Effective mass along ∇z from the ground state's density, in a hexagonal lattice with space group P3̄c1

In the infinite continuum, H = −∇² + (∇²√ρ)/√ρ has ground state √ρ, where

ρ = 1 + 0.1 C₁ + 0.2 C₂
C₁ = cos(x − 2z) + cos(y + 2z) + cos(x − y + 2z)
C₂ = [sin(2x − y) − sin(x − 2y) − sin(x + y)] sin z

The coordinates are the phases of the reciprocal basis vectors, in which ∇² = ∂x² + ∂x∂y + ∂y² + 0.5∂z². For small k along ∇z the lowest band is φ|k|². Bound φ = m/m*, which is also a mean-field condensate's superfluid fraction at this density.

Bounds are rounded outwards (lower ones down, upper ones up). Percentages come from the printed numbers.

For periodic u, the state √ρ exp(iκ(z + u)) has energy κ²J, where J = ⟨ρ|∇(z + u)|²⟩ is a mean over the cell. The best u is exact to order κ², so φ = min J/0.5. Subdividing the cell proves 0.46 ≤ ρ ≤ 1.54, so φ ≥ 0.46. By Cauchy–Schwarz, any conserved current also gives a lower bound. A uniform one gives φ ≥ 1/⟨1/ρ⟩ ≥ 0.95, and straight streamlines (Leggett) the mean of each line's harmonic mean, φ ≥ 0.95. At fixed z, ρ averages to 1, so no u(z) improves on φ ≤ 1.

Any u has a residual r = ∇·ρ∇(z + u), and correcting it would lower J by exactly ⟨r (−∇·ρ∇)⁻¹ r⟩. Replacing ρ there by its extremes puts the minimum between J − R/0.46 and J − R/1.54, where R = ⟨r (−∇²)⁻¹ r⟩. These eleven waves are needed, with −∇²f = tf:

wave | t | mean square
f₁ = sin(x − 2z) − sin(y + 2z) − sin(x − y + 2z) | 3 | 3/2
f₂ = [sin(2x − y) − sin(x − 2y) − sin(x + y)] cos z | 3.5 | 3/4
f₃ = sin 2z | 2 | 1/2
f₄ = [cos(2x − y) + cos(x − 2y) + cos(x + y)] sin 2z | 5 | 3/4
f₅ = sin(3x − 2y + z) + sin(3x − y − z) − sin(2x − 3y + z) − sin(2x + y − z) − sin(x − 3y − z) − sin(x + 2y + z) | 7.5 | 3
f₆ = sin(x + 4z) − sin(y − 4z) − sin(x − y − 4z) | 9 | 3/2
f₇ = sin(3x + 2z) − sin(3y − 2z) − sin(3x − 3y − 2z) | 11 | 3/2
f₈ = sin(3x − 2z) − sin(3y + 2z) − sin(3x − 3y + 2z) | 11 | 3/2
f₉ = sin(3x − 2y + 3z) + sin(3x − y − 3z) − sin(2x − 3y + 3z) − sin(2x + y − 3z) − sin(x − 3y − 3z) − sin(x + 2y + 3z) | 11.5 | 3
f₁₀ = sin(2x − 4z) − sin(2y + 4z) − sin(2x − 2y + 4z) | 12 | 3/2
f₁₁ = [cos(4x − 2y) + cos(2x − 4y) + cos(2x + 2y)] sin 2z | 14 | 3/4

∇z·∇C₁ = f₁ and ∇z·∇C₂ = 0.5 f₂. So u = 0 has r = 0.1 f₁ + 0.1 f₂ and R = 0.1²×(3/2)/3 + 0.1²×(3/4)/3.5 ≈ 0.007143, giving 0.968 ≤ φ ≤ 0.991. Next vary u in f₁ and f₂.

−∇·(C₁∇f₁) = −(9/2) f₆ + 3 f₁₀
−∇·(C₂∇f₁) = −(7/8) f₅ + (11/8) f₉
−∇·(C₁∇f₂) = f₅ + (3/2) f₉
−∇·(C₂∇f₂) = (3/4) f₃ − (5/4) f₄ + (11/8) f₇ − (11/8) f₈ − (7/4) f₁₁

With coefficients c₁ and c₂, J = 0.5 − 0.3 c₁ − 0.15 c₂ + 4.5 c₁² + 2.625 c₂². Near its minimum, u = 0.033 f₁ + 0.029 f₂ has J ≈ 0.492858 and
r = 0.001 f₁ − 0.0015 f₂ − 0.00435 f₃ + 0.00725 f₄ + 0.002875 f₅ + 0.01485 f₆ − 0.007975 f₇ + 0.007975 f₈ − 0.013425 f₉ − 0.0099 f₁₀ + 0.01015 f₁₁.
Then R ≈ 0.000136 (its largest parts being 35% from f₉, 27% from f₆ and 9.0% from f₁₀), so 0.98512 ≤ φ ≤ 0.98554. The best u has the symmetry of ∇z·∇ρ, and all such waves up to a cutoff give:

symmetrized waves in u | J/0.5 ≤ | φ ≥ | φ ≤ | width/(1 − φ) | time
5 with t ≤ 3.5 | 0.98571 | 0.98513 | 0.98554 | 2.8% | 6 ms
13 with t ≤ 7.5 | 0.98569 | 0.98515 | 0.98553 | 2.6% | 0.9 ms
30 with t ≤ 13.5 | 0.985448 | 0.985407 | 0.985436 | 0.20% | 5 ms
67 with t ≤ 23.5 | 0.9854303 | 0.9854242 | 0.9854285 | 0.030% | 2 ms
148 with t ≤ 39.5 | 0.98542732 | 0.98542713 | 0.98542726 | 0.00089% | 4 ms

So 1.01478824 ≤ m*/m ≤ 1.01478838. Second order in ρ − 1 gives 1 − 0.007143/0.5, which is provably too high, by about 2.0% of 1 − φ. Along ∇x, φ lies in [0.9841, 0.9842], so that direction is heavier.

Changing the modulation gives:

ρ | second order | certified φ
1 + 0.05 C₁ + 0.1 C₂ | 0.9964 | [0.9964, 0.9965]
1 + 0.2 C₂ | 0.9957 | [0.9956, 0.9957]
1 + 0.1 C₁ | 0.9900 | [0.9898, 0.9899]